The best order of 5 unequal ions in a linear harmonic trap

5 classical particles move on the x axis: 3 of kind A (charge q = 1, trap energy 0.5x²), 1 of kind B (charge q = 3, trap energy x²) and 1 of kind C (charge q = 4, trap energy 2x²). A pair at distance r adds qq′/r. Find the order in the ground state, and enclose its energy E₀.

Bounds, including the cost of other orders, are rounded outwards (lower ones down, upper ones up), and the closest rival's energy down and its slack up. Percentages come from the printed bounds.

Clusters first. Write each trap energy as kx²/2. The k total 9, so Lagrange's identity bounds the trap energy below by Σ_pairs kk′r²/18, and each pair can be minimized alone.
pair | number | energy | best r | minimum
AA | 3 | (1/18)r² + 1/r | 2.08 | 0.7211
AB | 3 | (1/9)r² + 3/r | 2.381 | 1.8899
AC | 3 | (2/9)r² + 4/r | 2.08 | 2.8845
BC | 1 | (4/9)r² + 12/r | 2.381 | 7.5595
So E₀ ≥ 24.04. The sum of a triple's three such pair energies has the minimum (certified as below) AAA 2.414 (×1), AAB 4.918 (×3), ACA 6.876 (×3), ACB 13.057 (×3). Each pair lies in 3 triples, and dividing the total by 3 gives E₀ ≥ 25.65. The 5 clusters of 4, divided by 3, give 27.20.

In a fixed order each pair energy is convex in x′ − x, so it lies above its tangent at trial positions, a constant force qq′/r². The particles then decouple. With G the net force on one from the others, minimizing kx²/2 − Gx gives E ≥ E_trial − Σ (kx − G)²/(2k) for that whole order. Take AACAB at −2.44, −1.57, −0.31, 0.92, 2.16. For each later particle, a row gives the distance, the pair energy and the force on that particle.
A₁ | 0.87, 1.1494, 1.321 | 2.13, 1.8779, 0.882 | 3.36, 0.2976, 0.089 | 4.6, 0.6522, 0.142
A₂ | 1.26, 3.1746, 2.52 | 2.49, 0.4016, 0.161 | 3.73, 0.8043, 0.216
C₃ | 1.23, 3.252, 2.644 | 2.47, 4.8583, 1.967
A₄ | 1.24, 2.4194, 1.951
particle | G | kx | slack
A₁ | −2.434 | −2.44 | 1.80×10⁻⁵
A₂ | −1.576 | −1.57 | 1.80×10⁻⁵
C₃ | −1.209 | −1.24 | 0.000120
A₄ | 0.943 | 0.92 | 0.000265
B₅ | 4.276 | 4.32 | 0.000484
The rows' pair energies sum to 3.9771 + 4.3805 + 8.1103 + 2.4194, and the trap adds 9.4903. The minimum for AACAB is therefore in [28.3766, 28.3776].

trial for AACAB | lower | upper | gap/E₀
equal spacing 1.1 from −2.4, matched to the equilibrium | 26.6 | 28.8 | 7.8%
equilibrium rounded to 0.1 | 28.16 | 28.41 | 0.88%
equilibrium rounded to 0.01 | 28.37668 | 28.37759 | 0.0032%
equilibrium rounded to 0.001 | 28.3774037 | 28.3774101 | 2.3×10⁻⁵%
Measured from the final upper bound, the cluster bounds leave 15%, 9.6% and 4.1%.

The closest rival, AAACB, taken at −2.52, −1.68, −0.94, 0.24, 2.09, has the unbalanced forces 0.036, −0.025, −0.033, 0.017, 0.005, so it can't go below its energy less its slack, 28.531 − 0.002 = 28.529. Certifying all 10 orders (up to reflection) at their equilibria, in interval arithmetic, took 0.01 s.
rank | order | spacings | E, at least
1 | AACAB | 0.87, 1.26, 1.23, 1.23 | 28.3774088
2 | AAACB | 0.83, 0.74, 1.18, 1.85 | 28.531
3 | ACAAB | 1.44, 1.17, 0.72, 1.18 | 28.667
4 | AACBA | 0.87, 1.26, 1.69, 1.22 | 29.061
5 | ABACA | 1.20, 1.11, 1.19, 1.44 | 29.256
6 | BAAAC | 1.16, 0.68, 0.67, 1.16 | 29.42
7 | AABCA | 0.83, 1.07, 1.62, 1.45 | 29.73
8 | ABAAC | 1.19, 1.06, 0.69, 1.17 | 29.97
9 | AABAC | 0.83, 1.05, 1.05, 1.19 | 30.35
10 | AAABC | 0.81, 0.71, 1.01, 1.60 | 30.64
The first equilibrium's energy is at most 28.3774089. So 28.3774088 ≤ E₀ ≤ 28.3774089, and the ground state is AACAB. Any inequivalent order costs at least 0.15 more, about 0.53% of E₀.